The scattering length of the square potential in the s wave, bounded by its Born series

In the continuum in three dimensions, H = −∇² + g v(r) (ħ = 1, mass ½), with v(r) = 1 for r < 1 and v = 0 beyond. At zero energy and ℓ = 0 the radial function R approaches 1 − a/r. How tightly do N Born terms confine a at g = −1.9 and g = 15, and what changes with ℓ = 1?

Bounds are rounded outwards (lower ones down, upper ones up), as is the limit on the eigenvalues x, but coefficients in formulas go to the nearest. Percentages, except shares of μ, come from the printed numbers.

Expand R = Σ(−g)ⁿfₙ from the free solution f₀ = 1. Later orders are bounded and solve −fₙ₊₁″ − 2fₙ₊₁′/r = v fₙ with fₙ₊₁′(1) = −fₙ₊₁(1). Then a = m₀g − m₁g² + m₂g³ − …, with mₙ = fₙ₊₁(1).

v f₀ = 1
f₁ = 1/2 − r²/6
m₀ = 1/3 ≈ 0.3333333
v f₁ = 1/2 − r²/6
f₂ = 5/24 − r²/12 + r⁴/120
m₁ = 2/15 ≈ 0.1333333
v f₂ = 5/24 − r²/12 + r⁴/120
f₃ = 61/720 − 5r²/144 + r⁴/240 − r⁶/5040
m₂ = 17/315 ≈ 0.05396825
v f₃ = 61/720 − 5r²/144 + r⁴/240 − r⁶/5040
f₄ = 277/8064 − 61r²/4320 + r⁴/576 − r⁶/10080 + r⁸/362880
m₃ = 62/2835 ≈ 0.02186949
m₄ = 1382/155925, m₅ = 21844/6081075, m₆ = 929569/638512875

These are moments of a positive measure μ on the eigenvalues x of the Birman–Schwinger kernel K = √v (−∇²)⁻¹ √v, and a = ∫ g dμ/(1 + gx). Here Tr K = 1/2 = 0.5, which exceeds each x, so 0 < x < 1/2. For g > −2, Jensen's inequality for dμ shows that (g/3)/(1 + 2g/5) is below a for repulsion and above it for attraction. For x dμ it gives a ≤ g/3 − (2g²/15)/(1 + 17g/42). For (1 − 2x)dμ, whose mean is (m₁ − 2m₂)/(m₀ − 2m₁) = 8/21, it gives a ≥ (7g/25)/(1 + 8g/21) + (4g/75)/(1 + g/2). With m₀m₂ − m₁² = 1/4725, m₀m₃ − m₁m₂ = 4/42525 and m₁m₃ − m₂² = 1/297675, the two-point Gauss rule sharpens the first formula to (g/3 + 2g²/135)/(1 + 4g/9 + g²/63). Decimals are shown rounded, while these formulas, the Born sums and the bounds use unrounded ones. The tables use such rules for N moments, fixing nodes at the ends of the range as needed (Radau, Lobatto), and gaps are relative to a as found by direct integration.

At g = −1.9 the sector has no bound state, since 1.9 < 2:
N | Born sum | lower | upper | gap
1 | −0.6333 | −12.67 | −0.63 | 442%
2 | −1.115 | −10.26 | −2.638 | 280%
3 | −1.485 | −3.96 | −2.7174 | 46%
4 | −1.770 | −2.84 | −2.724136 | 4.3%
5 | −1.989 | −2.7253 | −2.7241923 | 0.041%
6 | −2.158 | −2.724221 | −2.724193756 | 0.0010%
Direct integration (uncertified) gives −2.724193764, so the four-term sum misses by 35% and the Gauss rule by 0.0021%.

At g = 15 the series diverges, its radius being below m₀/m₁ ≈ 2.500:
N | Born sum | lower | upper | gap
1 | 5.000 | 0.588 | 5.00 | 595%
2 | −25.00 | 0.714 | 1.471 | 102%
3 | 157.1 | 0.719 | 0.758 | 5.3%
4 | −950.0 | 0.74152 | 0.755 | 1.8%
5 | 5781 | 0.74159 | 0.742116 | 0.071%
6 | −35140 | 0.7420214 | 0.742102 | 0.011%
7 | 213600 | 0.7420218 | 0.74202461 | 0.00038%
Direct integration (uncertified) gives 0.74202435, so the upper bound has 96% of the slack at N = 4. The hard sphere's a ≤ 1 beats the upper bound up to N = 2.

With ℓ = 1, R approaches r − a/r², R/r = Σ(−g)ⁿfₙ, f₀ = 1 and −fₙ₊₁″ − 4fₙ₊₁′/r = v fₙ with fₙ₊₁′(1) = −3fₙ₊₁(1):
v f₀ = 1
f₁ = 1/6 − r²/10
m₀ = 1/15 ≈ 0.06666667
v f₁ = 1/6 − r²/10
f₂ = 7/360 − r²/60 + r⁴/280
m₁ = 2/315 ≈ 0.006349206
v f₂ = 7/360 − r²/60 + r⁴/280
f₃ = 31/15120 − 7r²/3600 + r⁴/1680 − r⁶/15120
m₂ = 1/1575 ≈ 0.0006349206
v f₃ = 31/15120 − 7r²/3600 + r⁴/1680 − r⁶/15120
f₄ = 127/604800 − 31r²/151200 + r⁴/14400 − r⁶/90720 + r⁸/1330560
m₃ = 2/31185 ≈ 0.00006413340
Now Tr K = 1/6 ≈ 0.16667 and Tr K² = 1/90 ≈ 0.011111, so 0 < x < 1/9.4. For g > −9.4, (121g/8442)/(1 + 3g/55) + (2209g/42210)/(1 + 5g/47) ≤ a ≤ g/15 − (2g²/315)/(1 + g/10). At g = −1.9 that is −0.155006 ≤ a ≤ −0.154963, around the integrated −0.154977117, a gap of 0.028% instead of 46%. The Gauss rule (g/15 + 2g²/1155)/(1 + 4g/33 + g²/495) gives a ≤ −0.154977026. Numerically, the largest x is 1/9.870 instead of 1/2.467, and its share of μ 92% instead of 99%.